Certified correlations of the spin-½ XXZ chain

Each site n ∈ ℤ has a spin Sₙ of length ½ (ħ = 1), and

H = Σₙ [SˣₙSˣₙ₊₁ + SʸₙSʸₙ₊₁ + 2 SᶻₙSᶻₙ₊₁].

Bound the mean of O = SᶻₙSᶻₙ₊₂, averaged over n, in every ground state, and then other correlations.

Bounds are rounded outwards (lower ones down, upper ones up). Widths come from the printed bounds.

The spectrum of O runs from −0.25 to 0.25. A matrix-product state of bond dimension χ = 48 has energy at most U = −0.6172 per site. A ground state of H is a trial state for H + tΣₙO, so if that operator's energy is at least L(t), then t⟨O⟩ ≥ L(t) − U.

For t = 1, that operator is the sum of the translates of

K = 0.5 (Sˣ₁Sˣ₂ + Sʸ₁Sʸ₂) + 0.5 (Sˣ₂Sˣ₃ + Sʸ₂Sʸ₃) + Sᶻ₁Sᶻ₂ + Sᶻ₂Sᶻ₃ + Sᶻ₁Sᶻ₃.

The sectors of K begin at −(1 + √2)/4 ≈ −0.604 for total Sᶻ = ±½ and 0.75 for ±3/2. So ⟨O⟩ ≥ (−0.604 + 0.6172)/1 ≥ 0.013.

For t = −2, take

K = 0.5 (Sˣ₁Sˣ₂ + Sʸ₁Sʸ₂) + 0.5 (Sˣ₂Sˣ₃ + Sʸ₂Sʸ₃) + Sᶻ₁Sᶻ₂ + Sᶻ₂Sᶻ₃ − 2 Sᶻ₁Sᶻ₃.

The sectors of K begin at −(1 + √11)/4 ≈ −1.0792 for total Sᶻ = ±½ and 0 for ±3/2. So ⟨O⟩ ≤ (−1.080 + 0.6172)/(−2) ≤ 0.232.

Averaged over translations, any state's density matrix on S₁…S₇ has equal marginals on its first and last six spins. Minimizing the energy over all such matrices, at round values of t picked with hindsight from the optimization below, gives:

t | L(t) | ⟨O⟩
−1 | −0.816 | ≤ 0.199
−0.5 | −0.714 | ≤ 0.194
−0.2 | −0.6604 | ≤ 0.216
0.2 | −0.6047 | ≥ 0.062
0.5 | −0.578 | ≥ 0.078
1 | −0.557 | ≥ 0.060

With t optimized for each side, and shown rounded, the interval closes as follows. Each row rests on separate certificates, which are not printed. Widths are fractions of the operator's spectral range.

cluster | L(0) | best t (lower, upper) | ⟨O⟩ | width | time
S₁S₂S₃ | −0.684 | 0.92, −2.4 | 0.014 to 0.231 | 43% | 0.04 s
S₁…S₄ | −0.684 | 0.92, −2.4 | 0.014 to 0.231 | 43% | 0.05 s
S₁…S₅ | −0.643 | 0.61, −0.90 | 0.057 to 0.207 | 30% | 0.06 s
S₁…S₆ | −0.643 | 0.61, −0.90 | 0.057 to 0.207 | 30% | 0.08 s
S₁…S₇ | −0.630 | 0.4275, −0.54 | 0.081 to 0.193 | 22% | 0.2 s

Without any U, S₁…S₇ allows −0.25 to 0.25; with U = −0.49999 (χ = 1), −0.043 to 0.25; with U = −0.6118 (χ = 2), 0.069 to 0.202.

The same method bounds other means. The last two columns, from the density matrix that gives L(0) and from the trial state, are uncertified.

operator | spectral range | proved on S₁…S₇ | width | at L(0) | trial state
SˣₙSˣₙ₊₁ + SʸₙSʸₙ₊₁ | 1 | −0.294 to −0.175 | 12% | −0.243 | −0.219
SᶻₙSᶻₙ₊₁ | 0.5 | −0.221 to −0.161 | 12% | −0.193 | −0.199
SᶻₙSᶻₙ₊₂ | 0.5 | 0.081 to 0.193 | 22% | 0.140 | 0.151
SˣₙSˣₙ₊₂ + SʸₙSʸₙ₊₂ | 1 | 0.026 to 0.120 | 9.4% | 0.068 | 0.054
SᶻₙSᶻₙ₊₃ | 0.5 | −0.192 to −0.071 | 24% | −0.136 | −0.146
SˣₙSˣₙ₊₃ + SʸₙSʸₙ₊₃ | 1 | −0.133 to −0.000006 | 13% | −0.066 | −0.035
SᶻₙSᶻₙ₊₄ | 0.5 | 0.051 to 0.191 | 28% | 0.129 | 0.140
SˣₙSˣₙ₊₄ + SʸₙSʸₙ₊₄ | 1 | −0.013 to 0.108 | 12% | 0.042 | 0.016
SᶻₙSᶻₙ₊₅ | 0.5 | −0.192 to −0.065 | 25% | −0.136 | −0.139

The sign of ⟨SˣₙSˣₙ₊₄ + SʸₙSʸₙ₊₄⟩ stays open.